Onsager's lower bound for Re²³⁺

Re²³⁺ (tellurium-like rhenium) has 52 electrons and a fixed nucleus, with H = Σᵢ(−½∇ᵢ² − 75/rᵢ) + W (continuum, nonrelativistic, atomic units), where W sums 1/rᵢⱼ over 1326 pairs. Bound its lowest energy E by replacing W with a one-electron potential.

Bounds are rounded outwards (lower ones down, upper ones up). Gaps and percentages come from the printed numbers.

The Hartree–Fock determinant [Kr] 4d¹⁰ 4f⁶ ⁷F gives E ≤ −15564. Its repulsion, 4604, is a spherical Hartree energy of 4890 less X = 286 for exchange and self-interaction. Dropping W leaves hydrogenic shells with 2, 8, 18 and 24 electrons, so E ≥ −75²(2/2 + 8/8 + 18/18 + 24/32) ≥ −21094.

Smear each electron into a unit cloud ∝ exp(−|x − xᵢ|²/s²). By Newton's theorem two clouds repel by at most 1/rᵢⱼ, and the 52 clouds minus any screening charge σ have positive Coulomb energy, a square that we drop. If σ is a sum of Gaussians with charges q and radii a,

W ≥ Σᵢu(rᵢ) − D,  u(r) = Σq erf(r/√(a² + s²))/r − 1/(√(2π)s),  D = ΣΣqq′/√(π(a² + a′²)).

The electrons are now independent, so E is at least the sum of the 52 lowest levels of −½∇² − 75/r + u, less D. One Gaussian, with q = 43.8, a = 0.18 and s = 0.054, makes u = 43.8 erf(r/√0.035316)/r − 1/(0.054√(2π)) and D = 43.8²/(0.18√(2π)) ≤ 4251.93. Sturm counts bound the levels from below, per electron: 1s² −2558.21, 2s² −464.69, 2p⁶ −460.02, 3s² −126.69, 3p⁶ −120.33, 3d¹⁰ −105.88, 4s² −57.91, 4p⁶ −54.92, 4d¹⁰ −48.69, 4f⁶ −39.18, so E ≥ −12007.40 − 4251.93 ≥ −16260.

Mean radii run from 0.020 to 0.47, so let each electron take, at each r, the allowed s that makes u largest. Each row refits the parameters (the first four rows start from the later ones), and its gap is measured from −15564.

Gaussians in σ | total charge | allowed widths | E ≥ | gap | gap/X | seconds
1 | 43.8 | 0.054 | −16260 | 696 | 2.43 | 0.7
3 | 52 | 0.046 | −16062 | 498 | 1.74 | 0.9
4 | 52 | 0.028, 0.085 | −15911 | 347 | 1.21 | 0.8
4 | 52.22 | 0.023, 0.051, 0.12 | −15871 | 307 | 1.07 | 1
1 | 41.8 | all | −16123 | 559 | 1.95 | 0.6
2 | 50.3 | all | −15861 | 297 | 1.04 | 0.8
3 | 52 | all | −15837 | 273 | 0.955 | 2
4 | 51.9 | all | −15835 | 271 | 0.948 | 4

Of the first row's gap, more Gaussians alone remove 28%, free widths alone 20%, and both 61%.

With the single width 0.046, (q, a) = (5.6, 0.058), (16.4, 0.13), (30, 0.38) gives D ≤ 4589.39 and, per electron, the lower bounds 1s² −2517.12, 2s² −445.10, 2p⁶ −435.31, 3s² −124.75, 3p⁶ −117.96, 3d¹⁰ −102.63, 4s² −48.69, 4p⁶ −45.63, 4d¹⁰ −39.43, 4f⁶ −31.20, so E ≥ −11472.52 − 4589.39 ≥ −16062.

The last row's (q, a) = (1.8, 0.02), (5.5, 0.056), (16.1, 0.14), (28.5, 0.39) gives D ≤ 4778.05 (the unrounded sum of self-energies near 64.6, 216, 739, 831 and cross terms near 188, 231, 148, 663, 449, 1250). At a few radii, with one term for each Gaussian and the smeared electron's self-energy last, adding the terms as rounded:

r | best s | u(r) | screened charge 75 − ru
0.01 | 0.014 | 79 + 106 + 129 + 82 − 28 = 368 | 71.3
0.02 | 0.016 | 66 + 103 + 128 + 82 − 25 = 354 | 67.9
0.05 | 0.025 | 35.0 + 82.6 + 122.7 + 81.8 − 16.0 = 306.1 | 59.7
0.1 | 0.039 | 18.0 + 52.9 + 107.8 + 80.3 − 10.2 = 248.8 | 50.1
0.2 | 0.066 | 9.0 + 27.5 + 75.1 + 74.9 − 6.0 = 180.5 | 38.9
0.5 | 0.15 | 3.60 + 11.00 + 32.18 + 51.84 − 2.66 = 95.96 | 27.0
1 | 0.38 | 1.80 + 5.50 + 16.09 + 28.23 − 1.05 = 50.57 | 24.4

Its lowest levels, beside those of the bare nucleus:

subshell | electrons | −75²/2n² | level ≥ | running sum
1s | 2 | −2813 | −2459.92 | −4919.84
2s | 2 | −703 | −432.09 | −5784.02
2p | 6 | −703 | −417.09 | −8286.56
3s | 2 | −313 | −120.95 | −8528.46
3p | 6 | −313 | −113.71 | −9210.72
3d | 10 | −313 | −99.83 | −10209.02
4s | 2 | −176 | −44.09 | −10297.20
4p | 6 | −176 | −40.91 | −10542.66
4d | 10 | −176 | −35.00 | −10892.66
4f | 6 | −176 | −27.22 | −11055.98

So E ≥ −11055.98 − 4778.05 ≥ −15835, and the gap of 271 is 1.7% of the upper bound's size and 5.9% of the repulsion. Deleting each Gaussian in turn, without refitting, costs 65, 272, 947 and 915.

Evaluating each step in the determinant splits the gap (uncertified):

source | first row | last row
smearing | 300 | 118
square: clouds about their spherical mean | 201 | 149
square: that mean minus σ | 169 | 1
the rest: orbital relaxation, mesh and rounding | 26 | 3

The hole energy, u minus the potential of σ, stands in for exchange. Per electron:

orbital | ⟨r⟩ | s there | exchange | hole energy | ratio
1s | 0.020 | 0.016 | −26.2 | −39.9 | 1.5
2s | 0.085 | 0.035 | −10.8 | −18.7 | 1.7
2p | 0.072 | 0.031 | −10.7 | −20.8 | 1.9
3s | 0.22 | 0.072 | −5.31 | −9.65 | 1.8
3p | 0.21 | 0.069 | −5.17 | −10.2 | 2.0
3d | 0.18 | 0.061 | −5.00 | −10.7 | 2.1
4s | 0.46 | 0.14 | −2.70 | −4.97 | 1.8
4p | 0.46 | 0.14 | −2.54 | −5.00 | 2.0
4d | 0.47 | 0.14 | −2.23 | −4.93 | 2.2
4f | 0.45 | 0.14 | −2.13 | −4.73 | 2.2

Summed over the determinant's electrons, hole energies overshoot exchange by 27, 76, 96 and 62 in shells n = 1, 2, 3 and 4. The gap is 10 times the 4f orbital's binding energy, 25.9, far too coarse for ionization energies.